A particle in a polyiamond of 21 triangles

·· ·· ·· ·· ▲A ▼B ·· ··
▼C ▲D ·· ▲E ▼F ▲G ·· ··
▲H ▼I ▲J ▼K ▲L ▼M ·· ··
·· ▲N ▼O ▲P ▼Q ▲R ▼S ▲T
·· ·· ·· ▼U ·· ·· ·· ··

These equilateral triangles of side 1 are joined along their common edges. Bound the lowest eigenvalue λ₁ of the continuum −∇² with hard walls. How fast do the bounds converge?

Bounds are rounded outwards (lower ones down, upper ones up), and the tabulated levels μ are rounded down. Gaps and errors come from the printed numbers.

The area is 21√3/4, so Faber–Krahn gives λ₁ ≥ 1.998. Along the three lattice directions, chord lengths ℓ are at most (4, 4, 4) in O; (4, 4, 3) in J and P; (4, 3, 3) in K and Q. Each chord costs at least π²/ℓ², |∇ψ|² is 2/3 of the three squared derivatives' sum, and no triangle, listed or not, has a smaller Σ1/ℓ² than the first, so λ₁ ≥ (2π²/3)(1/16 + 1/16 + 1/16) ≥ 1.233.

Crouzeix–Raviart functions are linear on each triangle and match only at edge midpoints. Their lowest level μ obeys μu = 16u − 4s, where s sums u over the other edges of an edge's two triangles. By Collatz–Wielandt, the largest s/u for any positive u on the 22 inner edges bounds μ from below:

edge | u | s | s/u ≤
AB | 4 | 12 | 3.000
AF | 12 | 4 + 21 + 15 = 40 | 3.334
CD | 8 | 24 | 3.000
DI | 24 | 8 + 22 + 50 = 80 | 3.334
EF | 21 | 12 + 43 + 15 = 70 | 3.334
EK | 43 | 21 + 63 + 60 = 144 | 3.349
FG | 15 | 12 + 21 + 17 = 50 | 3.334
GM | 17 | 15 + 40 = 55 | 3.236
HI | 22 | 24 + 50 = 74 | 3.364
IJ | 50 | 24 + 22 + 63 + 59 = 168 | 3.360
JK | 63 | 43 + 50 + 59 + 60 = 212 | 3.366
JO | 59 | 50 + 63 + 33 + 52 = 198 | 3.356
KL | 60 | 43 + 63 + 40 + 56 = 202 | 3.367
LM | 40 | 17 + 60 + 56 = 133 | 3.325
LQ | 56 | 60 + 40 + 52 + 36 = 188 | 3.358
NO | 33 | 59 + 52 = 111 | 3.364
OP | 52 | 59 + 33 + 52 + 31 = 175 | 3.366
PQ | 52 | 56 + 52 + 31 + 36 = 175 | 3.366
PU | 31 | 52 + 52 = 104 | 3.355
QR | 36 | 56 + 52 + 12 = 120 | 3.334
RS | 12 | 36 + 4 = 40 | 3.334
ST | 4 | 12 | 3.000

So μ ≥ 16 − 4×101/30 = 38/15, from KL. Liu's bound 1/λ₁ ≤ 1/μ + (0.1893h)² allows for what such functions miss on triangles of side h. With h = 1 it gives λ₁ ≥ 2.322. From above, take a continuous piecewise linear ψ with these values on the lattice with h = 1/2, where dots lie on the wall:

                     ·   ·   ·
                   ·   1   ·
 ·   ·   ·       ·   4   ·
   ·   0   ·   ·   8   7   ·
     ·   2   ·  12  14   7   ·
   ·   2   7  15  19  12   ·
 ·   ·   ·  13  19  15   ·   ·   ·
       ·   5  12  12   6   1   0   ·
     ·   ·   ·   5   ·   ·   ·   ·   ·
               ·   ·
                 ·

With Σψ² = 2436 and Σψψ′ = 5595 over neighbouring pairs, λ₁ ≤ 32(7308 − 5595)/(7308 + 5595) ≤ 4.249. On finer meshes, the same two methods give:

h | edges | μ | lower | upper | gap/upper | time
1/2 | 107 | 3.2108 | 3.121 | 4.238 | 26% | 10 ms
1/4 | 466 | 3.4614 | 3.4347 | 3.8366 | 10% | 20 ms
1/8 | 1940 | 3.5606 | 3.5535 | 3.7065 | 4.1% | 50 ms
1/16 | 7912 | 3.60066 | 3.59884 | 3.65943 | 1.7% | 0.4 s (also bounding λ₂ to λ₅)

Given λ₂ ≥ 7.03 from the last mesh, Lehmann–Goerisch with 2693 quartic functions narrows this to 3.62876 ≤ λ₁ ≤ 3.62905.

Against λ₁ ≈ 3.62891, halving h divides the lower bound's error by 2.62, 2.58 and 2.51 in turn, and the upper bound's by 2.93, 2.68 and 2.54. The widest corners are 300°, where ψ grows as r^(3/5), so the factor should tend to 2^(6/5) = 2.30 rather than 4.